A moment bootstrap for the Hubbard model on a chain with four-rings and five sites per cell at n = 1

Spin-½ electrons move on an infinite one-dimensional lattice with sites A, B, C, D and E in each cell. Each cell's bonds, with the far end's cell offset in brackets, are of three types:
  α: A–E, E–A(1)
  β: B–D, C–D
  γ: D–E, E–D(1)
Coordination numbers are 2 for A, 1 for B and C, and 4 for D and E.

  H = −Σ_bonds t T_ij + Σ_sites (U/2) q_i²,

with T_ij = Σ_σ (c†_iσ c_jσ + h.c.) and q_i = n_i − 1. Here t = 1 and U = 3. There is n = 1 electron per site, and e is the ground-state energy per site. Which families of operators raise the lower bound on e most?

Bounds on e are rounded outwards (lower ones down, upper ones up). Gaps and percentages come from the rounded bounds.

For any operators O_a, the matrix ⟨O_a† O_b⟩ is positive semidefinite. The expectation values (moments) of a ground state averaged over the symmetries of H, particle–hole included, obey this. So the least energy of all symmetric moments that do, and that have the given density, is a lower bound, which a sum of squares certifies. Sites are named by position, so B1 is site B of cell 1. The equations of motion
  [c↑(A1), H] = −[c↑(E0) + c↑(E1)] + 3(n↓(A1) − ½) c↑(A1),
  [c↑(B0), H] = 3(n↓(B0) − ½) c↑(B0) − c↑(D0),
  [c↑(D1), H] = −[c↑(E0) + c↑(B1) + c↑(C1) + c↑(E1)] + 3(n↓(D1) − ½) c↑(D1)
suggest which O to try.

Positive density matrices on single bonds, kept throughout, give e ≥ −1.76446. At that optimum the amplitudes g = ⟨c†_i↑ c_j↑⟩ around site D have Σg² = 4 × 0.4772² ≈ 0.911, above Pauli's limit ⟨n↑⟩(1 − ⟨n↑⟩) = 0.500 × 0.500 ≈ 0.250. Operators are taken from windows: those of radius 0 to 2, counted in bonds, around the sites E0 A1 B1 C1 D1 E1 hold 6, 10 and 16 sites. Taking as O every c_i and c†_i in the largest window gives −1.06546. That optimum has Σg² = 2 × 0.293² + 2 × 0.191² ≈ 0.245. The site is empty, spin up, spin down or doubly occupied with probabilities 0.0473, 0.4527, 0.4527 and 0.0473, for which Cauchy–Schwarz allows 0.4527(√0.0473 + √0.0473)² ≈ 0.086, so no state has these moments. Adding b_iσ = (2n_i,−σ − 1)c_iσ gives −0.78563. With windows of radius 0, 1 and 2 this bound is −0.87208, −0.79968 and −0.78563.

Upper bounds come from trial states. Uncorrelated sites, filled at random so as to minimize just the on-site terms, have energy 0. A Hartree–Fock state (local spins up to 0.41, a net spin of 0.10 per site) gives e ≤ −0.62554. Matrix-product states of bond dimension 16, 40 and 100 give e ≤ −0.67283, −0.68326 and −0.68602, the last with Sᶻ = 1/2 per cell. A gap is the distance from a lower bound to −0.68602, relative to the energy 0.68602 gained over the uncorrelated sites.

Each round now tries every remaining family and keeps the best. One-site operators fill the window of radius 1, and the others that of radius 0, which has 6 bonds. Here a pair i, j is a bond; a triple i, j, k is any three connected sites; l is two bonds from i; S is the spin. Adjoints and all spin components are included. The 3-site ρ is the density matrix of the sites A0 D0 E0 and B0 C0 D0. A ground state also has ⟨[H, O]⟩ = 0, which is tried for number-conserving O of low degree whose equation needs no new moments. Each entry is the rise of the rounded lower bound, in percent of the distance 0.09961 from −0.78563 to the upper bound, and 0 stands for anything under 0.05.
family | new moments at first | round 1 | round 2 | round 3 | round 4 | round 5 | round 6
{n_i, n_i², S_i, c†_i c_j} | 86 | 3.8 | 0 | 0.9 | 0 | 0 | 0
{c_i c_i, c_i c_j} | 29 | 0 | 0 | 0.6 | 0.1 | 0 | 0
q_i c_j | 72 | 9.8 | 1.8 | 5.3 | kept | kept | kept
S_i c_j | 76 | 44.4 | kept | kept | kept | kept | kept
c†_i c_j c_j | 70 | 5.2 | 1.7 | 3.1 | 3.4 | kept | kept
S_i S_j | 14 | 2.0 | 0 | 0 | 0 | 0 | 0
c†_i c_j c_k | 308 | 14.7 | 8.4 | kept | kept | kept | kept
c_i c_l | 23 | 0 | 0 | 0.2 | 0 | 0 | 0
q_i c_l | 68 | 6.4 | 1.0 | 3.9 | 2.1 | 1.2 | 1.4
3-site ρ | 64 | 21.2 | 8.3 | 3.7 | 0.8 | 0.4 | 0.3
⟨[H, O]⟩ = 0 | 0 | 2.8 | 4.2 | 3.4 | 1.6 | 2.0 | kept
Once c†_i c_j c_k is in, the gain from q_i c_j grows from 1.8% to 5.3%. Once c†_i c_j c_k is in, the gain from q_i c_l grows from 1.0% to 3.9%. Most of what q_i c_j offered in round 1 is also supplied by S_i c_j.

In the ladder each row adds to those above it. The last columns are some uncertified means at one optimum. Sums and limits use their unrounded values.
added | moments | largest matrix | seconds for this solve alone | lower bound | gap | T_ij on α | T_ij on β | T_ij on γ | S_i·S_j on α | S_i·S_j on γ | Σg² | its Cauchy–Schwarz limit
bonds only | 22 | 4 | <0.1 | −1.76446 | 157% | 1.909 | 1.909 | 1.909 | −0.487 | −0.487 | 0.911 | 0.228
c_i | 31 | 16 | <0.1 | −1.06546 | 55% | 1.052 | 1.171 | 0.766 | −0.694 | −0.532 | 0.245 | 0.086
b_i | 64 | 32 | <0.1 | −0.78563 | 15% | 0.973 | 1.102 | 0.620 | −0.420 | −0.280 | 0.200 | 0.208
S_i c_j | 140 | 44 | <0.1 | −0.74136 | 8.1% | 0.970 | 1.066 | 0.643 | −0.292 | −0.112 | 0.194 | 0.217
c†_i c_j c_k | 469 | 98 | 0.5 | −0.73303 | 6.9% | 0.975 | 1.062 | 0.631 | −0.270 | −0.093 | 0.191 | 0.216
q_i c_j | 536 | 110 | 0.6 | −0.72775 | 6.1% | 0.975 | 1.061 | 0.624 | −0.262 | −0.093 | 0.189 | 0.217
c†_i c_j c_j | 608 | 122 | 0.8 | −0.72435 | 5.6% | 0.976 | 1.059 | 0.622 | −0.257 | −0.093 | 0.189 | 0.217
⟨[H, O]⟩ = 0 | 608 | 122 | 0.7 | −0.72235 | 5.3% | 0.994 | 1.064 | 0.599 | −0.255 | −0.096 | 0.186 | 0.216
q_i c_l | 701 | 136 | 1 | −0.72099 | 5.1% | 0.994 | 1.065 | 0.596 | −0.255 | −0.096 | 0.186 | 0.216
all the others at once | 820 | 136 | 1 | −0.72083 | 5.1% | 0.993 | 1.066 | 0.597 | −0.255 | −0.096 | 0.186 | 0.216
A spin with four neighbours has Σ_j S_i·S_j ≥ −1.5. In the row 'b_i', site D holds a spin with probability 0.706, which allows −1.059, yet the sum is −1.601. The later rows respect this to 0.01 at that site.

From the bound −0.72099 after round 6, leaving out c_i costs 0.05800; b_i costs 0.03081; S_i c_j costs 0.01413; c†_i c_j c_k costs 0.00808; q_i c_j costs 0.00395; c†_i c_j c_j costs 0.00350; ⟨[H, O]⟩ = 0 costs 0.00221; q_i c_l costs 0.00136.

The gap 0.03481 of the best bound splits among the terms of H by the difference of their uncertified means:
term | coefficient per site | mean in the bound | in the best trial state | part of the gap
q_i² on A | 0.3 | 0.2377 | 0.2503 | 0.004
q_i² on B and C | 0.6 | 0.1478 | 0.1527 | 0.003
q_i² on D | 0.3 | 0.3151 | 0.3171 | 0.001
q_i² on E | 0.3 | 0.2894 | 0.3143 | 0.007
T_ij on α bonds | −0.4 | 0.9933 | 0.9592 | 0.014
T_ij on β bonds | −0.4 | 1.0656 | 1.0720 | −0.003
T_ij on γ bonds | −0.4 | 0.5967 | 0.5742 | 0.009

Result: −0.72083 ≤ e ≤ −0.68602, a gap of 5.1%. The best mean-field energy found, −0.62554, is too high by 0.06048 to 0.09529.